The order of the low levels of LiH₂³⁺ (equilateral triangle, R = 1.25 bohr)

Two electrons move in the continuum around fixed nuclei: Li, H(1) and H(2) form an equilateral triangle of side R, where R = 1.25. In atomic units Ĥ = h₁ + h₂ + 1/r₁₂, with h = −∇²/2 − 3/r_Li − 1/r_H(1) − 1/r_H(2). Energies omit the nuclear repulsion, 1/1.25 + 2·3/1.25 = 5.6. The point group is C2v, with Li at (0, 0, 0.43), H(1) at (0, 0.63, −0.65) and H(2) at (0, −0.63, −0.65). Levels are numbered 1¹A₁, 2¹A₁, … in each sector. How much of their order can be proved?

Bounds are rounded outwards (lower ones down, upper ones up). Gaps come from the printed numbers.

The states of h below −0.59 are counted by the eigenvalues above 1 of its Birman–Schwinger kernel. Expanding that in 1950 Sturmians, with a bound on the rest, shows that eigenvalue number 31 is at most 0.943, so there are only 30: 13×a₁ + 7×b₂ + 7×b₁ + 3×a₂. Gaussian orbitals |i⟩ approximate those, and 5×a₁ + 2×b₂ + 2×b₁ + a₂ more allow for correlation. Bounds on their residuals prove h ≥ Σ eᵢ|i⟩⟨i| − 0.59(1 − P), where P projects on all 40. These are the main ones used below, with their radius about the centre of charge, their mean inverse distance from each kind of centre (which shows where they sit) and their e:

orbital | √⟨r²⟩ | ⟨1/r_Li⟩ | ⟨1/r_H(1)⟩ | e
1a₁ | 0.690 | 2.96 | 0.84 | −6.138
2a₁ | 1.18 | 1.04 | 1.23 | −3.216
1b₂ | 1.36 | 0.88 | 0.96 | −2.649
1b₁ | 1.45 | 0.89 | 0.69 | −2.372
3a₁ | 1.9 | 0.86 | 0.51 | −2.055
2b₂ | 2.1 | 0.63 | 0.66 | −1.512
4a₁ | 2.3 | 0.59 | 0.61 | −1.473
2b₁ | 2.3 | 0.54 | 0.52 | −1.364
5a₁ | 2.7 | 0.50 | 0.50 | −1.357

Without repulsion a configuration has its bare energy, the sum of its e. A state with an electron outside P is only known to lie above −6.138 − 0.59 = −6.728, a ceiling on every bound from these orbitals. Bazley's projection restores part of the repulsion: by Cauchy–Schwarz, 1/r₁₂ is at least the operator that is (Q r₁₂ Q)⁻¹ on a set Q of configurations and 0 elsewhere, so that replacement lowers every level. Here Q holds all 1600 products, and the true Ĥ in the same space gives upper bounds (19 s). Each gap is relative to the level's distance below the one-electron ion at −6.136.

level | leading configuration (uncertified) | its bare energy | lower | upper | gap
1¹A₁ | (1a₁)² 96% | −6.138 − 6.138 = −12.276 | −10.705 | −10.570 | 3.0%
1³A₁ | 1a₁ 2a₁ 98% | −6.138 − 3.216 = −9.354 | −8.604 | −8.588 | 0.65%
2¹A₁ | 1a₁ 2a₁ 94% | −6.138 − 3.216 = −9.354 | −8.428 | −8.366 | 2.8%
1³B₂ | 1a₁ 1b₂ 97% | −6.138 − 2.649 = −8.787 | −8.053 | −8.036 | 0.89%
1¹B₂ | 1a₁ 1b₂ 95% | −6.138 − 2.649 = −8.787 | −7.973 | −7.941 | 1.8%
1³B₁ | 1a₁ 1b₁ 96% | −6.138 − 2.372 = −8.510 | −7.786 | −7.771 | 0.92%
1¹B₁ | 1a₁ 1b₁ 92% | −6.138 − 2.372 = −8.510 | −7.714 | −7.684 | 1.9%
2³A₁ | 1a₁ 3a₁ 95% | −6.138 − 2.055 = −8.193 | −7.571 | −7.557 | 0.99%
3¹A₁ | 1a₁ 3a₁ 89% | −6.138 − 2.055 = −8.193 | −7.502 | −7.466 | 2.7%
3³A₁ | 1a₁ 4a₁ 75% | −6.138 − 1.473 = −7.611 | −7.157 | −7.140 | 1.7%
4¹A₁ | 1a₁ 4a₁ 76% | −6.138 − 1.473 = −7.611 | −7.122 | −7.086 | 3.8%
2³B₂ | 1a₁ 2b₂ 91% | −6.138 − 1.512 = −7.650 | −7.117 | −7.094 | 2.4%
2¹B₂ | 1a₁ 2b₂ 86% | −6.138 − 1.512 = −7.650 | −7.107 | −7.078 | 3.1%
4³A₁ | 1a₁ 5a₁ 75% | −6.138 − 1.357 = −7.495 | −7.050 | −7.035 | 1.7%
5¹A₁ | 1a₁ 5a₁ 80% | −6.138 − 1.357 = −7.495 | −7.044 | −7.024 | 2.3%
2³B₁ | 1a₁ 2b₁ 91% | −6.138 − 1.364 = −7.502 | −7.034 | −7.017 | 1.9%
2¹B₁ | 1a₁ 2b₁ 87% | −6.138 − 1.364 = −7.502 | −7.025 | −7.005 | 2.3%

The same calculation puts every other level at −7.002 or above, so exactly 9·1 + 8·3 = 33 states lie lower, counting each level's spin and spatial degeneracy. The proved order is 1¹A₁ < 1³A₁ < 2¹A₁ < 1³B₂ < 1¹B₂ < 1³B₁ < 1¹B₁ < 2³A₁ < 3¹A₁ < 3³A₁ < {4¹A₁, 2³B₂, 2¹B₂} < {4³A₁, 5¹A₁, 2³B₁, 2¹B₁}, with chains of overlapping enclosures in braces. Within braces, 4³A₁ lies below 2³B₁ and 2¹B₁. Repulsion puts 3³A₁ below 2¹B₂, although 1a₁ 4a₁ starts 0.039 above 1a₁ 2b₂.

Separate Temple–Lehmann bounds with correlated Gaussians narrow 1¹A₁ to [−10.58086870, −10.58086312], 1³A₁ to [−8.5901177, −8.5900659] and 1³B₂ to [−8.0391488, −8.0390658].

Where one configuration makes up at least half of both a triplet and a singlet of the same symmetry, the best of these enclosures test Hund's rule. The means are those of the pure configuration in each spin:

configuration | levels | ⟨r₁₂⟩ | ⟨1/r₁₂⟩ | singlet − triplet | lower level
1a₁ 2a₁ | 1³A₁, 2¹A₁ | 1.46, 1.31 | 0.790, 1.04 | [0.1620659, 0.2241177] | triplet
1a₁ 1b₂ | 1³B₂, 1¹B₂ | 1.49, 1.37 | 0.784, 0.932 | [0.0660658, 0.0981488] | triplet
1a₁ 1b₁ | 1³B₁, 1¹B₁ | 1.52, 1.40 | 0.782, 0.931 | [0.057, 0.102] | triplet
1a₁ 3a₁ | 2³A₁, 3¹A₁ | 1.76, 1.71 | 0.673, 0.819 | [0.055, 0.105] | triplet
1a₁ 4a₁ | 3³A₁, 4¹A₁ | 2.37, 2.35 | 0.525, 0.585 | [0.018, 0.071] | triplet
1a₁ 2b₂ | 2³B₂, 2¹B₂ | 2.00, 1.98 | 0.597, 0.635 | [−0.013, 0.039] | undecided
1a₁ 5a₁ | 4³A₁, 5¹A₁ | 2.58, 2.58 | 0.466, 0.492 | [−0.009, 0.026] | undecided
1a₁ 2b₁ | 2³B₁, 2¹B₁ | 2.30, 2.29 | 0.520, 0.543 | [−0.008, 0.029] | undecided